Relaxation rate of a birth–death process with stimulated and spontaneous emission

A count n = 0, 1, 2, … rises by one at rate b(n) = 6n²/(n² + 36) + 0.5(n + 1) (cooperative self-activation + stimulated and spontaneous emission) and falls by one at rate d(n) = 2n + 16n/(n + 1) (decay + Michaelis–Menten removal). Bound the generator's gap Δ, with no cut-off on n.

Bounds are rounded outwards (lower ones down, upper ones up), and the constant B in Hardy's inequality is rounded up. Percentages come from the printed bounds.

For any observable f, the differences f(n+1) − f(n) decay under a tridiagonal matrix whose row n is −d(n), a(n) = b(n) + d(n+1), −b(n+1). Constants drop out, so its lowest level is Δ. A positive trial vector with successive ratios v(n) gives Chen's Barta-type bound Δ ≥ inf κ(n), κ = a(n) − d(n)/v(n−1) − b(n+1)v(n).
With v = 1, κ = (3n⁶ + 15n⁵ + 275n⁴ + 85n³ + 4394n² + 11700n + 49752)/[2(n + 2)(n + 1)(n² + 36)(n² + 2n + 37)], and runs 691/74, 3.729, 67/30, 43/26, 1.420, 1.340, 1.327, 1.341, 1.364, …. Its least value is at n = 6, so Δ ≥ 1.32.
With v = 2, κ = (n⁷ + 10n⁶ + 90n⁵ + 1100n⁴ + 2433n³ + 24850n² + 45684n + 43560)/[2(n + 2)(n + 1)(n² + 36)(n² + 2n + 37)], and runs 605/74, 6.63, 191/30, 82/13, 6.36, 6.51, …. Its least value is at n = 3, so Δ ≥ 82/13.

From π(n+1)/π(n) = b(n)/d(n+1), the equilibrium π runs 0.948, 0.047, 0.0038, …, with median 0. Hardy's inequality gives Δ ≥ 1/(4B), where B is the largest product of a tail's probability and the resistance Σ1/(πb) between it and the median. From the unrounded π, the largest is 0.0517 × 2.11 for n ≥ 1. So Δ ≥ 1/(4 × 0.11) ≥ 2.27.

To force κ ≥ x, take p(n) = b(n+1)v(n) from the pivots p(n) = a(n) − x − b(n)d(n)/p(n−1). Long values of b, d and a are shown to five digits, but used unrounded:
n | b | d | a | p at x = 7.2, rounded down | at 7.3, up
0 | 0.5 | 0 | 10.5 | 3.3 | 3.2
1 | 43/37 | 10 | 1757/111 | 5.1 | 4.9
2 | 2.1 | 44/3 | 20.1 | 6.86 | 6.52
3 | 3.2 | 18 | 24 | 8.4 | 7.87
4 | 113/26 | 20.8 | 2159/78 | 9.71 | 8.9
5 | 333/61 | 70/3 | 31.173 | 10.8 | 9.57
6 | 6.5 | 180/7 | 34.5 | 11.8 | 9.74
7 | 634/85 | 28 | 37.681 | 12.7 | 8.94
8 | 8.34 | 272/9 | 40.74 | 13.6 | 5.25
9 | 119/13 | 32.4 | 6249/143 | 14.6 | −20
10 | 337/34 | 380/11 | 4751/102 | 15.9 | –
11 | 1668/157 | 110/3 | 49.393 | – | –
As p(10) ≥ (7/5)b(11), continue with v = 7/5. Then κ(11 + j) − 7.2 ≥ (26j⁷ + 1857j⁶ + 56907j⁵ + 961923j⁴ + 9505595j³ + 52647272j² + 134202684j + 56460816)/[70(j + 13)(j + 12)(j² + 22j + 157)(j² + 24j + 180)] ≥ 0, so Δ ≥ 7.2. The pivot −20 shows that a finite block has a level at or below 7.3, so Δ ≤ 7.3.

The same two tests, with x optimized:
pivots kept | tail v | Δ ≥ | Δ ≤ | width over the best upper bound | seconds
3 | 2 | 6.30 | 8.20 | 26% | 0.3
6 | 13/7 | 6.80 | 7.53 | 10% | 0.2
9 | 3/2 | 7.210 | 7.314 | 1.4% | 0.3
11 | 7/5 | 7.2217 | 7.259 | 0.52% | 0.2
14 | 9/7 | 7.22537 | 7.2310 | 0.078% | 0.3
17 | 5/4 | 7.22551 | 7.22617 | 0.0091% | 0.3
20 | 6/5 | 7.22554 | 7.22560 | <0.001% | 0.3

So 7.22554 ≤ Δ ≤ 7.22560, a width of under 0.001% of the upper bound. Hardy reaches 31% of that bound, and v = 2 reaches 87%. The test function n has ⟨b⟩/Var n ≈ 0.539/0.0647, about 1.15 times that bound (uncertified).